Glauber dynamics of the Ising model with mixed couplings in a field on the diamond chain

Every site of the diamond chain (each hub site has 4 slanted bonds; each side site has 2 slanted bonds and 1 vertical bond) has a spin + or −. A configuration's weight has a factor 4/5 per slanted bond with equal spins, 4 per vertical bond with equal spins and 2 per +. At rate 1 each site is redrawn given the rest. Bound the generator's least nonzero decay rate Δ, for all large periodic systems whose length is a multiple of 6 cells.

All bounds and ranges are rounded outwards (lower limits down, upper ones up). The percentage width comes from the printed bounds.

Dobrushin's bound. A one-site difference between two coupled copies heals at rate 1. It spreads to a neighbour no faster than its influence, the total variation by which it changes that neighbour's law. So Δ ≥ 1 − Σ influence. Throughout, outside neighbours are treated as independent, even if shared or adjacent, which only adds cases. A site's law, as one neighbour (the partner) changes, with one row for each value of its odds:
other neighbours | odds +:− without the partner | P(+) if the partner is +, − | influence
hub site, slanted bond:
slanted +++ | 128:125 | 512/1137, 32/57 | 800/7201
slanted ++− | 8:5 | 32/57, 2/3 | 2/19
slanted +−− | 5:2 | 2/3, 25/33 | 1/11
slanted −−− | 125:32 | 25/33, 625/753 | 200/2761
side site, slanted bond:
slanted +, vertical + | 32:5 | 128/153, 8/9 | 8/153
slanted +, vertical − | 2:5 | 8/33, 1/3 | 1/11
slanted −, vertical + | 10:1 | 8/9, 25/27 | 1/27
slanted −, vertical − | 5:8 | 1/3, 25/57 | 2/19
side site, vertical bond:
slanted ++ | 32:25 | 128/153, 8/33 | 1000/1683
slanted +− | 2:1 | 8/9, 1/3 | 5/9
slanted −− | 25:8 | 25/27, 25/57 | 250/513
With the largest influences rounded up, weighting hub and side sites 3:5 multiplies each term by the neighbour's weight over the site's, and 1 − max((20/3)·2/19, (6/5)·0.1111 + 1·0.5942) gives Δ ≥ 0.272.

Pairs. Minus the generator is a sum H of projectors hₓ = 1 − (conditional average over site x), which commute unless adjacent, so H² ≥ H + Σ{h,h′} over bonds. Also {h,h′} ≥ −c(th + h′/t) for any t > 0, with c the two sites' maximal correlation given the rest. The largest distinct values:
bond | their odds without each other | joint weights | c²
slanted | 128:125, 2:5 | [[512,1600], [625,1250]] | 360000²/(2112·1875·1137·2850) = 0.0101
slanted | 128:125, 5:8 | [[512,1024], [625,800]] | 230400²/(1536·1425·1137·1824) = 0.0117
slanted | 8:5, 2:5 | [[32,100], [25,50]] | 900²/(132·75·57·150) = 2/209
slanted | 8:5, 5:8 | [[32,64], [25,32]] | 576²/(96·57·57·96) = 4/361
vertical | 32:25, 32:25 | [[1024,200], [200,625]] | 600000²/(1224·825·1224·825) = 0.353
vertical | 32:25, 2:1 | [[128,16], [25,50]] | 6000²/(144·75·153·66) = 0.330
vertical | 32:25, 25:8 | [[3200,256], [625,800]] | 0.290
vertical | 2:1, 2:1 | [[8,1], [1,2]] | 15²/(9·3·9·3) = 25/81
So c ≤ 0.1082 on slanted bonds and 0.5942 on vertical bonds. Then weighting hub and side sites 3:5 multiplies each term by the neighbour's weight over the site's, and 1 − max((20/3)·0.1082, (6/5)·0.1082 + 1·0.5942) gives Δ ≥ 0.275.

The coefficient of h may depend on the other sites, which h leaves alone. An exact check shows {h,h′} + ah + a′h′ ≥ 0 with these a, listed by the site's odds without its partner, for partner +, −:
hub site, slanted bond: 128:125 → 0.17, 0.16; 8:5 → 0.17, 0.18; 5:2 → 0.16, 0.18; 125:32 → 0.14, 0.17
side site, slanted bond: 32:5 → 0.03, 0.06; 2:5 → 0.04, 0.1; 10:1 → 0.02, 0.04; 5:8 → 0.04, 0.12
side site, vertical bond: 32:25 → 0.61, 0.59; 2:1 → 0.59, 0.53; 25:8 → 0.58, 0.43
Over its bonds, a site's a add up, for example, to 2·0.18 + 2·0.16 = 0.68 amid slanted ++−− (hub); 2·0.03 + 0.61 = 0.67 amid slanted ++, vertical + (side); 2·0.04 + 0.59 = 0.67 amid slanted ++, vertical − (side); 0.06 + 0.02 + 0.59 = 0.67 amid slanted +−, vertical + (side); 0.1 + 0.04 + 0.53 = 0.67 amid slanted +−, vertical − (side); 2·0.04 + 0.58 = 0.66 amid slanted −−, vertical + (side); 2·0.12 + 0.43 = 0.67 amid slanted −−, vertical − (side). The largest possible sum is 0.68, so Δ ≥ 0.32.

Clusters. A semidefinite program shares the products in H² among the bonds and the connected sets of k sites, so that each set's Σb{h,h′} + Σah is ≥ 0 for every boundary. Then Δ ≥ 1 − Σa, summed over the sets that contain a site.
k | shapes | boundary cases | Δ ≥ (each a constant) | Δ ≥ (each a depends on the neighbours) | unknowns in the latter | seconds
2 | 2 | 22 | 0.276 | 0.348 | 22 | 0.02
3 | 3 | 81 | 0.336 | 0.3591 | 76 | 0.1
4 | 3 | 148 | 0.3582 | 0.3606 | 114 | 0.8
5 | 5 | 364 | 0.3584 | 0.3610 | 189 | 18
Without the positive products of non-neighbours, k = 5 gives 0.3594.

Upper bound. Δ ≤ ⟨H²⟩/⟨H⟩ for any test function. Take Σεₓuₓ, with u = 1, −1 on +, − and ε changing sign across slanted bonds only, of size 1:3 on hub and side sites. With dₓ = hₓuₓ, the ratio is 1 + 2Σ_bonds Re(ε*ε′)⟨dd′⟩/Σ_sites |ε|²⟨d²⟩. Each average lies between its extremes over all boundary conditions of a surrounding patch:
patch | ⟨d²⟩ hub | ⟨d²⟩ side | ⟨dd′⟩ slanted | ⟨dd′⟩ vertical | Δ ≤
6 sites (0.01 s) | 0.913 to 0.941 | 0.516 to 0.546 | 0.052 to 0.0562 | −0.311 to −0.287 | 0.405
10 sites (0.02 s) | 0.923 to 0.929 | 0.525 to 0.527 | 0.0531 to 0.0536 | −0.296 to −0.294 | 0.3696
14 sites (0.05 s) | 0.9264 to 0.9268 | 0.5254 to 0.5257 | 0.0534 to 0.05348 | −0.2951 to −0.2948 | 0.3659
20 sites (0.8 s) | 0.926633 to 0.926641 | 0.525541 to 0.525548 | 0.053425 to 0.053428 | −0.294951 to −0.294946 | 0.3655
Per cell, the last is 1 + (−24·0.053425 − 18·0.294946)/(0.926641 + 18·0.525548). So 0.3610 ≤ Δ ≤ 0.3655, a width of 1.2% of the upper bound.